Replacing the long-range repulsion in a C₁₂H₁₂ hydrocarbon with one square by a short-range lower bound

The molecule is C₁₂H₁₂, with the SMILES C=CC(C=C)=CC1=C(C=C)C=C1. Its 12 carbons, numbered in that order, have one π orbital each, and the 12 bonds are 1–2–3–4–5, 6–7–8–9–10, 11–12, 3–6, 7–12 and 8–11. The Hamiltonian is H = −Σ tᵢⱼhᵢⱼ + U Σ nᵢ↑nᵢ↓ + Σ Vᵢⱼ(nᵢ − 1)(nⱼ − 1), where hᵢⱼ = Σσ (c†ᵢσ cⱼσ + h.c.) hops along a bond. The hopping tᵢⱼ is 2.6 eV on 1–2, 3–6, 4–5 and 9–10, 2.2 eV on 2–3, 3–4, 6–7 and 8–9, and 2.4 eV on the other bonds, with U = 11.26 eV. The geometry is idealized as flat, with bonds of 1.4 Å, regular rings, radial bonds from the rings and 120° angles in the chains; 1–2–3–4, 6–3–4–5, 2–3–6–7, 3–6–7–8 and 7–8–9–10 are trans. The last sum has each pair of atoms once. At r Å apart, Vᵢⱼ is Ohno's form U/√(1 + (Ur/14.4)²) rounded to 0.01 eV, which at the shortest distances gives 7.59 eV at 1.40 Å, 6.11 eV at 1.98 Å and 5.25 eV at 2.425 Å.

E₀ is the lowest energy of this finite Pariser–Parr–Pople model with 12 π electrons. How much of the repulsion can a short-range model keep, while staying below it as an operator?

Bounds are rounded outwards (lower ones down, upper ones up), and the uniform repulsion W is rounded down. Errors come from the printed numbers.

Up to one-body terms the repulsion is ½Σᵢⱼ Vᵢⱼnᵢnⱼ, with Vᵢᵢ = U. Some of its rows are:
atom 1: 11.26, 7.59, 5.25, 3.67, 3.28, 4.68, 3.28, 2.65, 2.46, 1.99, 2.28, 2.65
atom 2: 7.59, 11.26, 7.59, 5.25, 4.68, 5.25, 3.67, 2.79, 2.44, 1.98, 2.50, 3.08
atom 3: 5.25, 7.59, 11.26, 7.59, 5.25, 7.59, 5.25, 3.60, 2.93, 2.32, 3.24, 4.30
atom 4: 3.67, 5.25, 7.59, 11.26, 7.59, 5.25, 4.68, 3.30, 2.61, 2.15, 3.31, 4.70
atom 5: 3.28, 4.68, 5.25, 7.59, 11.26, 3.67, 3.28, 2.52, 2.09, 1.78, 2.57, 3.38
atom 6: 4.68, 5.25, 7.59, 5.25, 3.67, 11.26, 7.59, 4.99, 3.98, 2.93, 3.98, 4.99

Put xᵢ = nᵢ − 1, so that Σxᵢ = 0; all eigenvalues below are on such neutral vectors. If V − W is positive semidefinite on them, dropping ½x·(V − W)x can only lower the energy. This is Onsager's argument, and it leaves the repulsion W and a one-body potential. The simpler model's ground state, tried in the full H, also gives an upper bound. A uniform on-site W can be as large as V's least eigenvalue, 1.700 eV, whose charge pattern is (0.08, −0.16, 0.33, −0.15, 0.06, −0.36, 0.52, −0.47, 0.25, −0.09, 0.27, −0.27). With W = 1.69 eV, the dropped term's mean in H's numerical ground state is spread over V's eigenvectors as follows.

eigenvalue v | ⟨x²⟩ along it | ½(v − 1.69)⟨x²⟩
1.700 | 0.5881 | 0.003
1.979 | 0.6068 | 0.088
2.803 | 0.5342 | 0.297
3.303 | 0.6028 | 0.486
3.569 | 0.4471 | 0.420
4.625 | 0.4167 | 0.612
5.074 | 0.3814 | 0.645
7.910 | 0.1776 | 0.552
10.498 | 0.0868 | 0.382
12.340 | 0.0861 | 0.458
21.638 | 0.0401 | 0.400

A small semidefinite program then chooses, for each of three ranges, a W that is positive semidefinite on neutral vectors and makes that mean nearly least, and V − W ⪰ 0 is checked exactly after rounding. The longest-ranged W is not shown. The table has each entry where some W isn't 0.

atom or pair | V | W on-site | W up to one bond
1 | 11.26 | 5.52 | 5.83
2 | 11.26 | 0.34 | 4.55
3 | 11.26 | 1.24 | 4.03
4 | 11.26 | 1.40 | 2.95
5 | 11.26 | 5.12 | 5.47
6 | 11.26 | 2.00 | 3.95
7 | 11.26 | 0.91 | 3.06
8 | 11.26 | 0.41 | 3.33
9 | 11.26 | 2.39 | 4.95
10 | 11.26 | 3.44 | 6.07
11 | 11.26 | 2.73 | 5.19
12 | 11.26 | 2.36 | 4.79
1–2 | 7.59 | 0 | 1.78
2–3 | 7.59 | 0 | 1.31
3–4 | 7.59 | 0 | 1.06
3–6 | 7.59 | 0 | 1.03
4–5 | 7.59 | 0 | 0.87
6–7 | 7.59 | 0 | 1.10
7–8 | 7.59 | 0 | 0.43
7–12 | 7.59 | 0 | 0.95
8–9 | 7.59 | 0 | 1.29
8–11 | 7.59 | 0 | 0.91
9–10 | 7.59 | 0 | 2.12
11–12 | 7.59 | 0 | 1.88

Each interacting model's energy is certified by Barta's inequality in Lieb's cone of spin-reflection-positive states, in about 5.9 s. The best determinant found, which breaks spin symmetry with |n↑ − n↓| up to 0.60, gives −23.522 eV, which is 1.513 eV above the last row's upper bound. Errors are measured from that bound, as shares of this correlation energy.

W | largest eigenvalue of V − W | dropped term's mean in H's state | Σ⟨nᵢ↑nᵢ↓⟩ in the simpler model | E₀ ≥ | E₀ ≤ | lower bound's error
none (Hartree) | 21.64 | 7.697 | degenerate | −34.784 | – | 644%
uniform on-site | 19.95 | 4.343 | 2.50 | −30.251 | −23.859 | 345%
on-site | 19.54 | 3.169 | 2.34 | −28.906 | −24.075 | 256%
up to one bond | 14.75 | 1.293 | 2.14 | −26.503 | −24.809 | 97%
up to two bonds | 11.18 | 0.793 | 2.09 | −25.911 | −24.937 | 58%
all of V | 0.00 | 0.000 | 1.98 | −25.036 | −25.035 | –

Cutting V off in the fluctuations x, while keeping the one-body potential, isn't safe. Taking U alone or U and the bonds' Vᵢⱼ as W leaves least eigenvalues of −9.56 and −10.87 eV in V − W, and gives energies of about −14.820 and −36.353 eV, the first of which is above E₀.